Quantum Max Cut on a graph with 12 vertices and 18 edges, with weights

On 12 qubits, hᵢⱼ = (1 − SWAPᵢⱼ)/2 projects on a singlet. Bound the top eigenvalue λ of Σ w hᵢⱼ over the 18 edges:
w = 3 on 3–4, 9–10
w = 2 on 1–2, 3–12, 4–12, 5–6, 6–9, 6–10, 7–8, 11–12
w = 1 on 1–3, 2–3, 2–12, 4–5, 6–7, 7–9, 8–9, 10–11

Bounds are rounded outwards (lower ones down, upper ones up). Percentages come from the printed bounds, and the share of λ that the matching achieves is rounded down.

Any state's score bounds λ from below. A maximum cut, {1,4,6,8,10,12} | {2,3,5,7,9,11}, misses 2–3, 4–12, 6–10, 7–9, and scores 24/2 as a product state. Singlets on the matching 1–2, 3–4, 5–6, 7–8, 9–10, 11–12 leave 1/4 on the other edges, and score 14 + 16/4 = 18.

From above, a star of d edges has Σh ≤ (d+1)/2, so the positive parts of 2⟨h⟩ − 1 form a fractional matching. Its dual, yᵢ + yⱼ ≥ w with y = 3 on {3}, 2 on {1,8,9,12} and 1 on {5,6,10} (0 elsewhere), gives λ ≤ (30 + 14)/2 = 22.

Squares of Hermitian operators are nonnegative, and expand by h² = h and {hᵢⱼ, hᵢₖ} = (hᵢⱼ + hᵢₖ − hⱼₖ)/2. Images are under (1 8)(2 7)(3 9)(4 10)(5 11)(6 12).
  (6 − 5h₁,₂ − 2h₂,₁₂)² = 36 − 30h₁,₂ − 15h₂,₁₂ − 5h₁,₁₂, weight 1, 2 images
  (6 − 5h₃,₄ − 2h₄,₅)² = 36 − 30h₃,₄ − 15h₄,₅ − 5h₃,₅, weight 1, 2 images
  (6 − 2h₄,₅ − 5h₅,₆)² = 36 − 15h₄,₅ − 30h₅,₆ − 5h₄,₆, weight 1, 2 images
  (6 − 2h₂,₁₂ − 5h₁₁,₁₂)² = 36 − 15h₂,₁₂ − 30h₁₁,₁₂ − 5h₂,₁₁, weight 1, 2 images
  (3 − 2(h₁,₂ + h₁,₃ + h₂,₃))² = 9 − 6(h₁,₂ + h₁,₃ + h₂,₃), weight 5, 2 images
  (3 − 2(h₃,₄ + h₃,₁₂ + h₄,₁₂))² = 9 − 6(h₃,₄ + h₃,₁₂ + h₄,₁₂), weight 10, 2 images
The weighted sum is ≥ 0, with constant 2×36 + 2×36 + 2×36 + 2×36 + 2×5×9 + 2×10×9 = 558. Dropping non-edges, each coefficient of −h should reach 30w:
  1–2, 7–8: 30 + 5×6 = 60
  1–3, 8–9: 5×6 = 30
  2–3, 7–9: 5×6 = 30
  2–12, 6–7: 2×15 = 30
  3–4, 9–10: 30 + 10×6 = 90
  3–12, 6–9: 10×6 = 60
  4–5, 10–11: 2×15 = 30
  4–12, 6–10: 10×6 = 60
  5–6, 11–12: 2×30 = 60
So λ ≤ 558/30 = 18.6.

Diagonalization certifies 18.20006 ≤ λ ≤ 18.20007. Measured from the lower end, the stars are 21% off and these squares 2.2%. At level k of a hierarchy, a semidefinite program finds the best sum of squares of degree-k polynomials in Paulis or swaps:
  Pauli level 1 (36 moments): λ ≤ 22.3129, 23% off
  swap level 1 (801 moments, 0.5 s): λ ≤ 18.2192, 0.11% off
  Pauli level 2 (801 moments, 0.9 s): λ ≤ 18.2045, 0.024% off
  swap level 1 plus products of two edges (2946 moments, 14 s): λ ≤ 18.20007, <0.001% off

Uncertified ⟨h⟩ at swap level 1 (in brackets, the top eigenstate), for one edge of each symmetry class: 0.98 (0.98) on 1–2, 0.26 (0.25) on 1–3, 0.25 (0.25) on 2–3, 0.38 (0.37) on 2–12, 0.98 (0.99) on 3–4, 0.27 (0.26) on 3–12, 0.36 (0.35) on 4–5, 0.24 (0.25) on 4–12, 0.97 (0.97) on 5–6.

Total spin 6 scores 0. For each lower total spin S, the top eigenvalue, and its bound from swap level 1 with ⟨hS²⟩ = S(S+1)⟨h⟩ imposed:
  S = 5, irrep [11,1], dimension 12 − 1 = 11: 4.925; bound 5.227
  S = 4, irrep [10,2], dimension 66 − 12 = 54: 9.778; bound 9.868
  S = 3, irrep [9,3], dimension 220 − 66 = 154: 12.536; bound 13.248
  S = 2, irrep [8,4], dimension 495 − 220 = 275: 15.022; bound 15.771
  S = 1, irrep [7,5], dimension 792 − 495 = 297: 16.752; bound 17.460
  S = 0, irrep [6,6], dimension 924 − 792 = 132: 18.200; bound 18.219
Only S = 0 has a bound reaching λ.

By the printed squares alone, the matching achieves 18/18.6 ≥ 96.7% of λ.